Frustrating spins 1 on a gyroelongated triangular pyramid

All 7 sites have spin s = 1. H = Σ J Sᵢ·Sⱼ over 15 bonds:
J = 1 on 1–4, 1–5, 1–7, 2–5, 2–6, 2–7, 3–4, 3–6, 3–7
J = x on 1–2, 1–3, 2–3, 4–5, 4–6, 5–6
As x rises from 0, bound the first point x* at which the ground state's total spin changes.

Bounds are rounded outwards (lower ones down, upper ones up), and the intercepts and slopes of the states' lines are rounded up. Percentages come from the printed bounds.

Write H = A + xB. For x ≤ 0, Lieb–Mattis applies to the sublattices {1,2,3} and {4,5,6,7}, of spins 3×1 = 3 and 4×1 = 4, so S = 1. Let E be the lowest energy with S = 1, and F that of the other 7 sectors. Certified diagonalization (<0.1 s) gives, at x = 0:
S | multiplets | energy ≥ | slope ⟨B⟩ ≤
0 | 36 | −9.923 | 2.447
1 | 91 | −11.735 | 5.499
2 | 105 | −10.195 | 5.573
3 | 84 | −7.888 | 5.689
4 | 49 | −4.823 | 5.816
The 3 sectors left out have energy ≥ −1.006.

Split B into solvable pieces, with S(…) summing spins:
  0.5 S(1,2,3)² ≥ 0
  0.5 S(4,5,6)² ≥ 0
Subtract the squares' s(s+1) terms, 3×2 = 6. So B ≥ −6. By Weyl, F ≥ −10.195 − 6x while E's state at x = 0 gives E ≤ −11.734 + 5.499x, so x* ≥ 1.539/11.499 ≥ 0.133.

E and F are concave, so they lie above their chords and below their states' lines ⟨A⟩ + x⟨B⟩. The spin holds while one of E's lines is under F's chords, and has changed once one of F's lines is under E's chords. A coarse scan first finds the spin changed at x = 1, so start there.
x = 1: E ≥ −9.4 with line −5.425 − 3.974x, and F ≥ −9.647 (S = 0) with line −6.404 − 3.242x.
  −11.734 + 5.499x minus F's chord is −1.539 at 0 and 3.412 at 1, so x* ≥ 1×1.539/4.951 ≥ 0.31.
  −6.404 − 3.242x minus E's chord is 5.331 at 0 and −0.246 at 1, so x* ≤ 1×5.331/5.577 ≤ 0.96.
x = 0.5: E ≥ −9.256 with line −11.201 + 3.892x, and F ≥ −8.942 (S = 0) with line −9.461 + 1.04x.
  [0, 0.5] is safe: at worst, at 0.5, −9.255 < −8.942.
  −11.201 + 3.892x minus F's chord is −0.313 at 0.5 and 2.338 at 1, so x* ≥ 0.5 + 0.5×0.313/2.651 ≥ 0.55.
  −6.404 − 3.242x minus E's chord is 1.231 at 0.5 and −0.246 at 1, so x* ≤ 0.5 + 0.5×1.231/1.477 ≤ 0.92.
x = 0.7: E ≥ −8.72 with line −9.375 + 0.937x, and F ≥ −8.925 (S = 0) with line −8.171 − 1.075x.
  −11.201 + 3.892x minus F's chord is −0.313 at 0.5 and 0.4484 at 0.7, so x* ≥ 0.5 + 0.2×0.313/0.7614 ≥ 0.582.
  −8.171 − 1.075x minus E's chord is 0.5475 at 0.5 and −0.2035 at 0.7, so x* ≤ 0.5 + 0.2×0.5475/0.751 ≤ 0.646.
x = 0.6: E ≥ −8.916 with line −10.604 + 2.816x, and F ≥ −8.879 (S = 0) with line −8.964 + 0.143x.
  [0.5, 0.6] is safe: at worst, at 0.6, −8.914 < −8.879.
  −10.604 + 2.816x minus F's chord is −0.0354 at 0.6 and 0.2922 at 0.7, so x* ≥ 0.6 + 0.1×0.0354/0.3276 ≥ 0.6108.
  −8.964 + 0.143x minus E's chord is 0.0378 at 0.6 and −0.1439 at 0.7, so x* ≤ 0.6 + 0.1×0.0378/0.1817 ≤ 0.6209.
x = 0.625: E ≥ −8.8498 with line −10.3741 + 2.4391x, and F ≥ −8.8787 (S = 0) with line −8.7888 − 0.1435x.
  −10.3741 + 2.4391x minus F's chord is −0.03164 at 0.6 and 0.0290375 at 0.625, so x* ≥ 0.6 + 0.025×0.03164/0.0606775 ≥ 0.6130.
  −8.7888 − 0.1435x minus E's chord is 0.0411 at 0.6 and −0.0286875 at 0.625, so x* ≤ 0.6 + 0.025×0.0411/0.0697875 ≤ 0.6148.

So 0.6130 ≤ x* ≤ 0.6148. The width is 0.29% of the lower end, and Weyl's bound reached 22% of that end. To first order in x, S = 0 would cross at (−9.923 + 11.735)/(5.499 − 2.447) ≈ 0.594. Classical spins start to cant near 0.461. Further diagonalization finds a ground state with S = 0 at x = 0.616 and 1; S = 1 at x = 1.5, 2, 3, 5 and 10.